A quantum dot of six unit cubes in two layers

Layer 1:
· A ·
B C ·

Layer 2:
· D E
· F ·

Layers are stacked along z, with x to the right and y up the page. Bound the lowest eigenvalue λ of the continuum −∇² in the union of A to F, with ψ = 0 on its surface. How is the kinetic energy shared between the directions?

Bounds, including the ranges in percent, are rounded outwards (lower ones down, upper ones up). Gaps and those ranges come from the printed bounds.

Enlarging the dot lowers λ, so the enclosing 3×2×2 box gives λ ≥ π²(1/9 + 1/4 + 1/4) ≥ 6.031. The ball of the same volume 6, with a radius just under 1.1273, lies lower too (Faber–Krahn), so λ ≥ π²/1.1273² ≥ 7.766. Along a wall-to-wall chord of length ℓ, the kinetic energy is at least π²/ℓ² per unit probability. Summed over the axis-parallel chords through a point, 1/ℓ² is 1/4 + 1/4 + 1/4 = 3/4 in C and D; 1/4 + 1/4 + 1 = 3/2 in A and F; 1/4 + 1 + 1 = 9/4 in B and E. So λ ≥ 3π²/4 ≥ 7.402.

A plane section, which costs at least its own lowest level (certified separately), can replace two of the chords. Each cube then pays for its section and for the chord normal to it.

normal | sections and their lower bounds | a cheapest cube | λ ≥
x | ACDF 4.93; B, E 19.73 | C: 4.93 + π²/4 | 7.39
y | ADE, BCF 9.58 | A: 9.58 + π²/4 | 12.04
z | ABC, DEF 9.58 | A: 9.58 + π²/4 | 12.04

The inscribed 1×2×2 box ACDF gives λ ≤ 3π²/2 ≤ 14.81. A better trial state mixes the normalized ground states of three boxes, each extended by zero: u₁ on ACDF (1×2×2, level 14.81), u₂ on BC (2×1×1, level 22.21) and u₃ on DE (2×1×1, level 22.21). Where they overlap, (∫uᵢuⱼ, ∫∇uᵢ·∇uⱼ) is (0.216, 1.61) for u₁u₂ and u₁u₃. These are rounded to the safe side, and ψ = 5u₁ + u₂ + u₃ has ∫ψ² ≥ 31.32 and ∫|∇ψ|² ≤ 446.87, so λ ≤ 14.27.

Hersch's method gives each shared face its own number p, and adds p∫ψ² over that face to the energy on one side and −p∫ψ² on the other, which changes nothing in total. Each cube then separates into intervals with these Robin coefficients at their ends (∞ at walls), and λ is at least the lowest cube's level. The table gives each interval's two coefficients and its ground state, with rounded constants and coordinates measured within the cube, and adds up the exact levels, each rounded down.

cube | x ends: ground state | y | z | level ≥
A | (∞, ∞): sin(πx) | (−0.5, ∞): sin(1.17(1−y)) | (∞, −0.5): sin(1.17z) | 9.86 + 1.35 + 1.35 = 12.56
B | (∞, −2.7): sinh(2.67x) | (∞, ∞): sin(πy) | (∞, ∞): sin(πz) | −7.16 + 9.86 + 9.86 = 12.56
C | (2.7, ∞): sin(2.41(1−x)) | (∞, 0.5): sin(1.84y) | (∞, 0.5): sin(1.84z) | 5.81 + 3.37 + 3.37 = 12.55
D | (∞, 2.7): sin(2.41x) | (0.5, ∞): sin(1.84(1−y)) | (0.5, ∞): sin(1.84(1−z)) | 5.81 + 3.37 + 3.37 = 12.55
E | (−2.7, ∞): sinh(2.67(1−x)) | (∞, ∞): sin(πy) | (∞, ∞): sin(πz) | −7.16 + 9.86 + 9.86 = 12.56
F | (∞, ∞): sin(πx) | (∞, −0.5): sin(1.17y) | (−0.5, ∞): sin(1.17(1−z)) | 9.86 + 1.35 + 1.35 = 12.56

Hence λ ≥ 12.55, set by C and D, which beats the planes' 12.04. Subdividing tightens this. Each row below uses the optimal p on its grid for the lower bound, and Rayleigh–Ritz with piecewise triquadratic functions for the upper one. Graded parts grow as 1:3:5 from both ends.

parts per side | numbers p | functions | lower | upper | gap/upper | time
1 | 6 | 13 | 12.57 | 13.94 | 9.8% | 10 ms
2 equal | 96 | 219 | 12.89 | 13.70 | 5.9% | 30 ms
4 equal | 960 | 2359 | 13.22 | 13.59 | 2.7% | 0.2 s
4 graded | 960 | 2359 | 13.32 | 13.57 | 1.8% | 0.2 s
6 graded | 3456 | 8723 | 13.42 | 13.55 | 0.96% | 1.2 s

Let T be the ground state's kinetic energy along one axis. Multiplying that term by t is the same as dividing lengths along the axis by √t, and the new level is at most 13.55 + (t − 1)T.

axis | t | lower | upper | hence
x | 0.64 | 10.54 | 10.68 | T ≤ 8.37
x | 1.44 | 16.30 | 16.69 | T ≥ 6.25
y | 0.64 | 12.18 | 12.45 | T ≤ 3.81
y | 1.44 | 14.59 | 14.83 | T ≥ 2.36
z | 0.64 | 12.18 | 12.45 | T ≤ 3.81
z | 1.44 | 14.59 | 14.83 | T ≥ 2.36

With 13.42 ≤ λ ≤ 13.55, T is 46% to 63% of λ along x (the best trial state has 56.2%), 17% to 29% of λ along y (the best trial state has 21.9%) and 17% to 29% of λ along z (the best trial state has 21.9%).